Freezing one spin at a time: a lower bound for a 12-site piece of the triangular lattice in the Hubbard model

The sites, with one orbital each, lie on a triangular grid:

           1
 2   3   4   5
   6   7   8   9  10
        11      12

The 20 nearest-neighbour bonds are 2–3–4–5, 6–7–8–9–10, 1–4, 1–5, 2–6, 3–6, 3–7, 4–7, 4–8, 5–8, 5–9, 7–11, 8–11, 9–12 and 10–12. The Hamiltonian is H = −t Σ hᵢⱼ + U Σ nᵢ↑nᵢ↓, where hᵢⱼ = Σσ (c†ᵢσ cⱼσ + h.c.) hops along a bond. Here t = 1 and U = 4, so energies are in units of t.

We bound E₀, the lowest energy of this finite lattice model with 10 electrons, from below using only 12×12 matrices.

Bounds are rounded outwards (lower ones down, upper ones up), unless marked “about”. Gaps and percentages come from the printed numbers.

The one-electron levels are −3.875, −2.467, −1.695, −1.166, −0.055, 0.416, 0.745, 1, 1.378, 1.637, 1.930 and 2.152, so 10 free electrons close a shell below a gap of 0.471. Minimizing the one-body part and the interaction separately gives about −18.52. From above, the best determinant found, which breaks spin symmetry with |n↑ − n↓| up to 0.70, gives −10.861 and a Lanczos vector of spin 0 over 627,264 determinants gives E₀ ≤ −12.592, a correlation energy of 1.731.

Every multiplet has a state with five electrons of each spin. Write H = H↑ + H↓, where H↑ has the up spins' one-body terms and half of the interaction. The down electrons don't move in H↑ (a Falicov–Kimball model), so its minimum is found by freezing them on five sites, raising those by 2, and filling the lowest five levels. H↓ has the same minimum. There are 792 patterns, in 582 symmetry classes, and all were bounded in interval arithmetic in 0.02 s. These are the lowest eight and the highest two. A bond is cut if just one of its ends holds a frozen electron.

frozen on | equivalent patterns | bonds cut | moving electrons there | energy ≥
{3, 4, 6, 10, 11} | 2 | 12 | 0.82 | −6.7055
{1, 3, 6, 8, 10} | 2 | 14 | 0.83 | −6.6743
{4, 5, 6, 10, 11} | 2 | 14 | 0.81 | −6.6394
{1, 3, 6, 10, 11} | 2 | 11 | 0.86 | −6.6318
{1, 2, 3, 8, 10} | 2 | 13 | 0.79 | −6.6289
{1, 6, 7, 8, 10} | 2 | 13 | 0.83 | −6.6289
{2, 4, 6, 7, 10} | 2 | 11 | 0.80 | −6.6286
{3, 5, 6, 10, 11} | 2 | 13 | 0.85 | −6.6234
{1, 4, 7, 8, 11} | 1 | 7 | 1.34 | −5.7271
{1, 4, 5, 7, 11} | 1 | 8 | 1.36 | −5.7054

With {3, 4, 6, 10, 11} frozen, the filled levels are −3.303, −1.814, −1.128, −0.652 and 0.191, and the next is 1.277. Before rounding, the filled levels add up to the table's first energy, so E₀ ≥ 2×(−6.7055) = −13.4110. That closes 86% of the distance from −18.52 to the upper bound and leaves 47% of the correlation energy.

Nothing yet makes the frozen and the moving electrons share one density, as the two spins do at Sᶻ = 0 in any multiplet. Adding Σ wᵢ(nᵢ↑ − nᵢ↓) to H↑ and subtracting it from H↓ leaves H unchanged, and keeps the halves mirror images. A moving electron now pays wᵢ and a frozen one −wᵢ. The table gives mean densities per spin and site for the pattern above, each rounded on its own, and tuned values of w, with w₁ = 0.

equivalent sites | frozen | moving | trial state | w
1 | 0 | 0.68 | 0.42 | 0
2 | 0 | 0.74 | 0.43 | 0.05
3 | 1 | 0.20 | 0.37 | 0.02
4 | 1 | 0.19 | 0.42 | 0
5 | 0 | 0.48 | 0.43 | 0.09
6 | 1 | 0.17 | 0.39 | −0.02
7 | 0 | 0.61 | 0.41 | 0.03
8 | 0 | 0.52 | 0.42 | 0.02
9 | 0 | 0.49 | 0.42 | 0.11
10, 12 | 1/2 | 0.40 | 0.43 | −0.03
11 | 1 | 0.11 | 0.42 | 0.01

lowest patterns now | bonds cut | filled levels' sum ≥ | Σw over the pattern | energy ≥
{1, 2, 7, 9, 10} | 13 | −6.4209 | 0.16 | −6.5809
{1, 2, 3, 8, 10} | 13 | −6.5208 | 0.06 | −6.5808
{1, 6, 8, 9, 10} | 12 | −6.5006 | 0.08 | −6.5806
{1, 2, 7, 8, 10} | 14 | −6.5062 | 0.07 | −6.5762
{2, 5, 6, 7, 10} | 12 | −6.4552 | 0.12 | −6.5752
{2, 5, 7, 9, 10} | 13 | −6.3245 | 0.25 | −6.5745

So E₀ ≥ 2×(−6.5809) = −13.1618, and the gap shrinks by 30%, to 33% of the correlation energy. For other U and electron numbers N the same steps give:

U | N | a lowest pattern at w = 0 | bonds cut | E₀ ≥ | with tuned w | E₀ ≤ (determinant)
−4 | 10 | {1, 2, 7, 8, 10} | 14 | −30.553 | −30.307 | −27.895
0.5 | 10 | {1, 3, 6, 10, 11} | 11 | −17.621 | −17.538 | −17.464
2 | 10 | {3, 4, 6, 10, 11} | 12 | −15.421 | −15.218 | −14.319
8 | 10 | {1, 2, 3, 8, 10} | 13 | −11.092 | −10.874 | −7.511
16 | 10 | {1, 2, 3, 8, 10} | 13 | −9.309 | −8.967 | −5.484
4 | 4 | {1, 11} | 4 | −12.412 | −11.765 | −11.180
4 | 6 | {1, 2, 11} | 6 | −15.048 | −14.371 | −12.973
4 | 8 | {1, 2, 6, 10} | 7 | −15.196 | −14.872 | −13.115
4 | 12 | {3, 4, 5, 6, 8, 10} | 13 | −10.150 | −9.538 | −6.809
4 | 14 | {3, 4, 5, 6, 7, 8, 9} | 8 | −4.986 | −3.760 | −1.047
4 | 16 | {1, 3, 4, 5, 7, 8, 9, 11} | 5 | 2.928 | 4.379 | 5.980